Weighted clusters for the spin-1/2 Heisenberg model on an eight-coordinated trigonal net, J = (1, 0.5)

Spins 1/2 sit on an infinite eight-coordinated trigonal net. Its 3D cell has three sites (A1 to A3), and A2(0,−1,1) is A2 shifted by (0,−1,1) cells. Each cell's twelve bonds form two symmetry classes:
class 1, J₁ = 1: A1–A2, A1–A2(0,−1,1), A1–A3, A1–A3(−1,−1,0), A2–A3(−1,0,0), A2–A3(0,0,−1) (making a connected net)
class 2, J₂ = 0.5: A1–A1(1,0,0), A1–A1(0,0,1), A2–A2(1,0,0), A2–A2(0,1,0), A3–A3(0,1,0), A3–A3(0,0,1) (making sheets)
H = Σ J Sᵢ·Sⱼ counts each bond once, with ħ = 1. Bound the ground-state energy per site, e.

Bounds are rounded outwards (lower ones down, upper ones up), and a tiny safety margin can shift even round values. Unless stated otherwise, gaps and percentages come from the printed numbers.

Let c₁, c₂ be the means of ⟨S·S⟩ over each class. Then e = 2c₁ + c₂. Adding angular momenta shows 4c₁ ≥ −3/2 on a four-arm star (A1, A2, A3, A2(0,−1,1), A3(−1,−1,0)) and 4c₁ + 4c₂ ≥ −5/2 on an eight-arm star. Multiplying by 0.25 and 0.25 and summing gives e ≥ −1.0000.

Any state bounds e from above. These repeat a unit along the given cell vectors, perhaps with commuting or disjoint gates on top, so that interval arithmetic can evaluate them on the infinite lattice.
optimized unit | repeated by | e ≤
six unentangled spins | (1,1,0) (1,0,−1) (0,1,−1) | −0.75 + 10⁻⁶
six spins with 24 commuting gates exp(−iθSᶻSᶻ), one a bond, in local axes | (1,1,0) (1,0,−1) (0,1,−1) | −0.8626
one 12-site cluster | (2,−1,−1) (1,1,0) (0,1,−1) | −0.8140
one 12-site cluster joined by three 4-site gates | (1,0,1) (1,0,−1) (0,2,0) | −0.8509

For Anderson's cluster bound, spread one cell's total couplings, 6 for c₁ and 3 for c₂, over the matching terms in a cluster, to make an operator W. Averaged over its symmetry copies, ⟨W⟩ = 3e in the ground state, so e ≥ λ/3 for its lowest eigenvalue λ. The weights can be tuned, and other terms added with weights that cancel over equivalent places, since neither changes that average. These are six of 50 clusters tried with tuned weights, each the best trade-off of bound and simplicity in its size range, except IV, picked as a weaker contrast:
I, A1 with five of its eight neighbours: A1, A3(−1,−1,0), A2(0,−1,1), A2, A3, A1(0,0,−1)
II, A1 with six of its eight neighbours and one further site: A1, A3(−1,−1,0), A2(0,−1,1), A2, A3, A1(0,0,−1), A2(0,−1,0), A1(0,0,1)
III, A1 with its eight neighbours and two further sites: A1, A1(1,0,0), A1(−1,0,0), A1(0,0,1), A1(0,0,−1), A1(1,0,−1), A1(−1,0,1), A2, A3, A2(0,−1,1), A3(−1,−1,0)
IV, a class-2 square with eight of its 24 neighbours: A1, A1(1,0,0), A1(1,0,1), A1(0,0,1), A3, A2(1,0,1), A2(0,−1,1), A3(0,−1,1), A2(0,0,1), A3(0,−1,0), A3(0,0,1), A2(1,−1,1)
V, A1 with its eight neighbours and four further sites: A1, A2, A3, A2(0,−1,1), A3(−1,−1,0), A1(1,0,0), A1(−1,0,0), A1(0,0,1), A1(0,0,−1), A2(0,−1,0), A2(0,0,1), A3(−1,0,0), A3(0,−1,0)
VI, A1 with its eight neighbours and six further sites: A1, A1(1,0,0), A1(−1,0,0), A1(0,0,1), A1(0,0,−1), A1(1,0,−1), A1(−1,0,1), A2, A3, A2(0,−1,1), A3(−1,−1,0), A2(0,−1,0), A2(0,0,1), A3(−1,0,0), A3(0,−1,0)

The table has certified lower bounds on e, with the number of free weights in brackets. The gap is from a row's best bound to the best trial state's energy, relative to that energy's magnitude, 0.8626.
cluster | sites | bonds by class | equal weights | tuned weights | added pair terms | added four-site terms | gap | seconds
I | 6 | 4+1 | −1.0931 | −1.0931 (3) | −1.0849 (8) | −1.0848 (17) | 26% | 0.1
II | 8 | 6+3 | −1.0657 | −1.0001 (7) | −1.0001 (17) | −1.0001 (74) | 16% | 0.2
III | 11 | 4+8 | −1.0697 | −0.9606 (1) | −0.9555 (4) | none free | 11% | 0.4
IV | 12 | 12+12 | −1.1174 | none free | −1.0869 (1) | none free | 26% | 0.5
V | 13 | 12+8 | −1.0879 | −0.9572 (3) | −0.9543 (10) | not run | 11% | 1
VI | 15 | 12+12 | −1.1190 | −0.9572 (4) | −0.9534 (14) | not run | 11% | 13
On VI, tuned weights close 63% of the gap from −1.1190 and added pair terms 1.5%. The 11 sites of III beat the 12 of IV by 0.1314.

Number the sites of V from 1 to 13. Each row's terms share its weight evenly.
for | terms | equal weight | mean in a ground state of that W | tuned weight
c₁ | 1–2, 1–3, 1–4, 1–5 | 2 | −0.304 | 5.7
c₁ | 2–12, 3–11, 4–13, 5–10 | 2 | −0.408 | 0.2
c₁ | 6–13, 7–12, 8–11, 9–10 | 2 | −0.477 | 0.1
c₂ | 1–6, 1–7, 1–8, 1–9 | 1.5 | −0.271 | 3.2
c₂ | 2–10, 3–13, 4–11, 5–12 | 1.5 | −0.319 | −0.2
Equal weights let c₁ be −0.477 on 6–13 but −0.304 on the equivalent 1–2. Tuning gives these two terms the weights 0.025 and 1.4, and both means become −0.345 in a mixture of the tuned W's lowest states. For total Sᶻ = 1/2, 3/2, 5/2, 7/2, 9/2, W's lowest levels are −2.8716, −2.8716, −2.8593, −2.8438, −2.8251, and no other sector goes below the least of them. With these rounded weights, interval Cholesky factorization proves W ≥ −2.8716, so e ≥ −0.9572.

That optimum still tells apart operators that the lattice makes equivalent. Added terms equalize the sets (a) and (b) in turn, each the best of up to four tried, using five of the seven further free weights.
set | added terms | mean just before its turn | weight
(a) | S·S on 1–10, 1–11, 1–12, 1–13 | 0.242 | −2.72
(a) | S·S on 2–3, 4–5 | 0.248 | 1.19
(a) | S·S on 2–9, 3–6, 4–8, 5–7 | 0.245 | 0.88
(a) | S·S on 10–13, 11–12 | 0.246 | 0.65
(b) | S·S on 2–13, 3–10, 4–12, 5–11 | −0.328 | −0.15
(b) | S·S on 6–10, 7–11, 8–12, 9–13 | −0.300 | 0.09
(b) | S·S on 6–11, 7–10, 8–13, 9–12 | −0.298 | 0.06
The five earlier weights are now 5.86, 0.02, 0.12, 3.15, −0.15. With this rounding, W ≥ −2.8639, so e ≥ −0.9547, a gain of 0.0025. With unrounded weights, the two steps bring 61% and 39% of the gain. The table's −0.9543 comes from a separate certificate, with all ten free weights tuned to seven decimals.

The best lower bound is the table's entry for VI with added pair terms, whose certificate isn't printed. So −0.9534 ≤ e ≤ −0.8626, which is 0.1126 to 0.2034 below the unentangled state's −0.75. Quantum Monte Carlo on 1536 sites at temperature 1/40 gives an uncertified −0.8761 ± 0.0002, 85% of the way from the lower bound to the upper.
uncertified mean | optimum of cluster VI | best trial state | difference × coefficient in e
c₁ | −0.3387 | −0.3051 | 0.0672
c₂ | −0.2761 | −0.2525 | 0.0236
The last column adds up to 0.0908, which is cluster VI's gap.

Retuning cluster V, without added terms, at other values of J₂ gives these bounds, beside its uncertified means:
J₂ | e ≥ | c₁ | c₂
−0.1 | −0.7018 | −0.36 | −0.10
0.1 | −0.7679 | −0.36 | −0.20
0.3 | −0.8558 | −0.36 | −0.24
0.7 | −1.0689 | −0.33 | −0.29
0.9 | −1.1882 | −0.32 | −0.31
1.3 | −1.4425 | −0.29 | −0.33
Used as a trial state at another J₂, the original ground state has energy e + (2c₂)(J₂ − 0.5), which can't be below that row's bound. Since e ≤ −0.8626, J₂ = 1.3 gives c₂ ≥ (−1.4425 + 0.8626)/1.6 ≥ −0.363 and J₂ = −0.1 gives c₂ ≤ (−0.7018 + 0.8626)/(−1.2) ≤ −0.134.